Local energies for two electrons on an open chain of five sites

The bonds ⟨ij⟩ are 1–2, 2–3, 3–4, 4–5. An up and a down electron hop with amplitude −t, and have energy U on the same site and V on bonded sites. Enclose the lowest eigenvalue E₀ for
  (a) t = 1 on 1–2, 4–5 and 3 elsewhere; U = 12; V = 0
  (b) t = 1; U = 3; V = −2
  (c) t = 1; U = 3; V = −4

Bounds are rounded outwards (lower ones down, upper ones up). Percentages come from the rounded numbers as printed.

(a) Let ψ depend on the particles' sites, in the order named. No off-diagonal element is positive, so by Perron–Frobenius some ground state is nonnegative and has every symmetry. Up to the site permutation (1 5)(2 4), and exchanging the electrons, the amplitudes (with their weights) are ψ₁ on [1,1] (2), ψ₂ on [1,2] (4), ψ₃ on [1,3] (4), ψ₄ on [1,4] (4), ψ₅ on [1,5] (2), ψ₆ on [2,2] (2), ψ₇ on [2,3] (4), ψ₈ on [2,4] (2), ψ₉ on [3,3] (1). The weight w counts the configurations that share an amplitude. H is symmetric for the squared norm Σ wψ², and ⟨H⟩ = Σ wψ(Hψ)/Σ wψ². On the amplitudes, H acts as
  (Hψ)₁ = 12ψ₁ − 2ψ₂
  (Hψ)₂ = −ψ₁ − 3ψ₃ − ψ₆
  (Hψ)₃ = −3ψ₂ − 3ψ₄ − ψ₇
  (Hψ)₄ = −3ψ₃ − ψ₅ − ψ₈
  (Hψ)₅ = −2ψ₄
  (Hψ)₆ = −2ψ₂ + 12ψ₆ − 6ψ₇
  (Hψ)₇ = −ψ₃ − 3ψ₆ − 3ψ₈ − 3ψ₉
  (Hψ)₈ = −2ψ₄ − 6ψ₇
  (Hψ)₉ = −12ψ₇ + 12ψ₉
The row sums are 10, −5, −7, −5, −2, 4, −10, −8, 0, so E₀ ≥ −10 (Gershgorin).

For any positive ψ, the lowest level is a weighted average of the entry-by-entry ratios Hψ/ψ, as the overlap of ψ with that nonnegative ground state shows. So the least ratio is a lower bound (Barta), while ⟨H⟩ is an upper bound. ψ = (1, 2, 3, 3, 1, 3, 6, 6, 4) gives Hψ = (8, −13, −21, −16, −6, −4, −42, −42, −24), with ratios of about 8, −6.5, −7, −5.33, −6, −1.33, −7, −7, −6. The least gives E₀ ≥ −7, and ⟨H⟩ = (16 − 104 − 252 − 192 − 12 − 24 − 1008 − 504 − 96)/(2 + 16 + 36 + 36 + 2 + 18 + 144 + 72 + 16) = −1088/171 ≤ −6.3625.

ψ = (1, 5, 8, 7, 3, 6, 17, 18, 11) gives Hψ = (2, −31, −53, −45, −14, −40, −113, −116, −72), with ratios of about 2, −6.2, −6.625, −6.43, −4.67, −6.67, −6.65, −6.44, −6.55. The least gives E₀ ≥ −20/3 ≥ −6.6667, and ⟨H⟩ = (4 − 620 − 1696 − 1260 − 84 − 480 − 7684 − 4176 − 792)/(2 + 100 + 256 + 196 + 18 + 72 + 1156 + 648 + 121) ≤ −6.5348.

Hence −6.6667 ≤ E₀ ≤ −6.5348, a gap of 2.0% of the trial energy's depth below the best unsymmetrized configuration (at 0). Numerically (uncertified) E₀ ≈ −6.5450, so the lower bound has 92% of the slack.

(b) Now
  (Hψ)₁ = 3ψ₁ − 2ψ₂
  (Hψ)₂ = −ψ₁ − 2ψ₂ − ψ₃ − ψ₆
  (Hψ)₃ = −ψ₂ − ψ₄ − ψ₇
  (Hψ)₄ = −ψ₃ − ψ₅ − ψ₈
  (Hψ)₅ = −2ψ₄
  (Hψ)₆ = −2ψ₂ + 3ψ₆ − 2ψ₇
  (Hψ)₇ = −ψ₃ − ψ₆ − 2ψ₇ − ψ₈ − ψ₉
  (Hψ)₈ = −2ψ₄ − 2ψ₇
  (Hψ)₉ = −4ψ₇ + 3ψ₉
The row sums are 1, −5, −3, −3, −2, −1, −6, −4, −1, so E₀ ≥ −6.

ψ = (1, 3, 3, 2, 1, 3, 6, 4, 4) gives Hψ = (−3, −13, −11, −8, −4, −9, −26, −16, −12), with ratios of about −3, −4.33, −3.67, −4, −4, −3, −4.33, −4, −3. The least gives E₀ ≥ −13/3 ≥ −4.3334, and ⟨H⟩ = (−6 − 156 − 132 − 64 − 8 − 54 − 624 − 128 − 48)/(2 + 36 + 36 + 16 + 2 + 18 + 144 + 32 + 16) = −610/151 ≤ −4.0397.

ψ = (3, 10, 9, 7, 4, 9, 20, 13, 12) gives Hψ = (−11, −41, −37, −26, −14, −33, −83, −54, −44), with ratios of about −3.67, −4.1, −4.11, −3.71, −3.5, −3.67, −4.15, −4.15, −3.67. The least gives E₀ ≥ −54/13 ≥ −4.1539, and ⟨H⟩ = (−66 − 1640 − 1332 − 728 − 112 − 594 − 6640 − 1404 − 528)/(18 + 400 + 324 + 196 + 32 + 162 + 1600 + 338 + 144) = −6522/1607 ≤ −4.0584.

Hence −4.1539 ≤ E₀ ≤ −4.0584, a gap of 4.6% of the trial energy's depth below the best unsymmetrized configuration (at −2). Numerically E₀ ≈ −4.0650, so the lower bound has 93% of the slack.

(c) Now
  (Hψ)₁ = 3ψ₁ − 2ψ₂
  (Hψ)₂ = −ψ₁ − 4ψ₂ − ψ₃ − ψ₆
  (Hψ)₃ = −ψ₂ − ψ₄ − ψ₇
  (Hψ)₄ = −ψ₃ − ψ₅ − ψ₈
  (Hψ)₅ = −2ψ₄
  (Hψ)₆ = −2ψ₂ + 3ψ₆ − 2ψ₇
  (Hψ)₇ = −ψ₃ − ψ₆ − 4ψ₇ − ψ₈ − ψ₉
  (Hψ)₈ = −2ψ₄ − 2ψ₇
  (Hψ)₉ = −4ψ₇ + 3ψ₉
The row sums are 1, −7, −3, −3, −2, −1, −8, −4, −1, so E₀ ≥ −8.

ψ = (1, 2, 1, 1, 1, 1, 2, 1, 1) gives Hψ = (−1, −11, −5, −3, −2, −5, −12, −6, −5), with ratios −1, −5.5, −5, −3, −2, −5, −6, −6, −5. The least gives E₀ ≥ −6, and ⟨H⟩ = (−2 − 88 − 20 − 12 − 4 − 10 − 96 − 12 − 5)/(2 + 16 + 4 + 4 + 2 + 2 + 16 + 2 + 1) = −249/49 ≤ −5.0816.

ψ = (3, 11, 6, 3, 2, 7, 19, 8, 9) gives Hψ = (−13, −60, −33, −16, −6, −39, −106, −44, −49), with ratios of about −4.33, −5.45, −5.5, −5.33, −3, −5.57, −5.58, −5.5, −5.44. The least gives E₀ ≥ −106/19 ≥ −5.5790, and ⟨H⟩ = (−78 − 2640 − 792 − 192 − 24 − 546 − 8056 − 704 − 441)/(18 + 484 + 144 + 36 + 8 + 98 + 1444 + 128 + 81) ≤ −5.5194.

Hence −5.5790 ≤ E₀ ≤ −5.5194, a gap of 3.9% of the trial energy's depth below the best unsymmetrized configuration (at −4). Numerically E₀ ≈ −5.5286, so the lower bound has 85% of the slack.